Lowest energy at 2/3 flux quantum per cell in a rectangular lattice with plane group p2mm

A spinless charge in the infinite plane has H = (−i∇ − A)² + V, with

V = −0.1 C₁ + 0.05 C₂ + 0.1 C₃
C₁ = cos y
C₂ = cos x
C₃ = cos x cos y

The coordinates are the phases bᵢ·r of the cell's reciprocal basis, so ∇² = ∂x² + 0.5∂y², with energies in units of ħ²b₁²/2m. Reciprocal vectors G = (h, j) have integer entries, and |G|² = h² + 0.5j². Lengths are in units of 1/b₁. The field B = curl A is uniform, and B times the cell's area is 2π × 2/3. Bound the bottom E₀ of the spectrum.

Bounds are rounded outwards (lower ones down, upper ones up) unless marked ≈, and the factors exp(−X/2) and √(1 − exp(−X)) below are rounded up. Percentages come from the printed numbers.

The cell's area is 4π²/√0.5, so B ≈ 0.075026, and without V the Landau levels are (2n + 1)B. Term by term, V ≥ v = −(0.1×1 + 0.05×1 + 0.1×1) = −0.25. Hence E₀ ≥ B + v ≥ −0.1750. By the diamagnetic inequality, E₀ is also at least its value with no field, which plane waves put above −0.0138. To mix the two, let K = (−i∇ − A)² ≥ B and write H = 0.6K + (0.4K + V). The bracket is at least the bottom of −0.4∇² + V, which plane waves put above −0.0360. So E₀ ≥ 0.6B − 0.0360 ≥ 0.0090, better than either.

Let P project on the lowest Landau level. It turns a wave exp(iG·r) into exp(−X/2) times a unitary, with X = |G|²/2B. These are the waves of V and V²:

wave | G² | sum of coefficients' sizes ≤ | X | exp(−X/2) ≤
C₁ | 0.5 | 1 | 3.3322 | 0.189
C₂ | 1 | 1 | 6.66 | 0.036
C₃ | 1.5 | 1 | 10.0 | 0.007
C₄ = cos 2y | 2 | 1 | 13.3 | 0.002
C₅ = cos x cos 2y | 3 | 1 | 20.0 | 0.001
C₆ = cos 2x | 4 | 1 | 26.7 | 0.001
C₇ = cos 2x cos y | 4.5 | 1 | 30.0 | 0.001
C₈ = cos 2x cos 2y | 6 | 1 | 40.0 | 0.001

So ‖PVP‖ ≤ 0.1×0.189 + 0.05×0.036 + 0.1×0.007 = 0.0214. Each wave leaks out of the level with amplitude √(1 − exp(−X)), so the squared coupling to higher levels is at most (0.1×0.982 + 0.05×1 + 0.1×1)² ≤ 0.0617. It's also at most ‖PV²P‖, and
V² = 0.00875 + 0.005 C₁ − 0.01 C₂ − 0.01 C₃ + 0.0075 C₄ − 0.01 C₅ + 0.00375 C₆ + 0.005 C₇ + 0.0025 C₈
makes that at most 0.00875 + 0.005×0.189 + 0.01×0.036 + 0.01×0.007 + 0.0075×0.002 + 0.01×0.001 + 0.00375×0.001 + 0.005×0.001 + 0.0025×0.001 ≤ 0.0102. The two blocks of H are at least B − 0.0214 ≥ 0.05362 and 3B + v ≥ −0.02493. The 2×2 matrix with that diagonal and squared coupling 0.0102 gives E₀ ≥ −0.0941, which is no improvement. From above, the level's Gaussian state damps each wave by exp(−X). Centred at (1, 0)π, where C₁ ≈ 1.00, C₂ ≈ −1.00 and C₃ ≈ −1.00, it gives E₀ ≤ 0.0714.

The unitaries for (1, 0) and (0, 1) commute up to exp(±2πi × 3/2), so they reduce to 2×2 clock and shift matrices, times phases exp(iθ₁) and exp(iθ₂). Now let P keep N levels. At each θ, Ritz's method gives an upper bound. Any E < (2N + 1)B + v is a lower one if no eigenvalue falls below it on subtracting [PV²P − (PVP)²]/[(2N + 1)B + v − E] (Schur). The best state's energy is stationary in θ, so a grid of half-spacing δ misses it by at most ½Σ|V(G)|(|h| + |j|)²δ² ≈ 0.275δ², an allowance that the lower bounds include.

N | (2N + 1)B + v | E₀ ≥ | E₀ ≤ | width/(B − E₀) | allowance for θ | time
1 | −0.02 | −0.0916 | 0.0561 | 441% | 0.0021 | 0.4 s
2 | 0.13 | −0.0126 | 0.0561 | 205% | 0.00023 | 1.3 s
4 | 0.43 | 0.0299 | 0.0501 | 60% | 0.00023 | 1.3 s
8 | 1.03 | 0.0402 | 0.0438 | 11% | 2.6×10⁻⁵ | 3.7 s
32 | 4.63 | 0.04128 | 0.04152 | 0.72% | 0.00023 | 4.9 s

So 0.04128 ≤ E₀ ≤ 0.04152, and the lattice lowers the energy by between 0.03350 and 0.03375. The table's percentages take B − E₀ as 0.03350. At other fields:

flux quanta | B | E₀ | B − E₀
0 | 0 | [−0.0138, −0.0137] | [0.0137, 0.0138]
2/3 | 0.075026 | [0.04128, 0.04152] | [0.03350, 0.03375]
1 | 0.11254 | [0.0657, 0.0659] | [0.0466, 0.0469]
2 | 0.22508 | [0.1558, 0.1559] | [0.0691, 0.0693]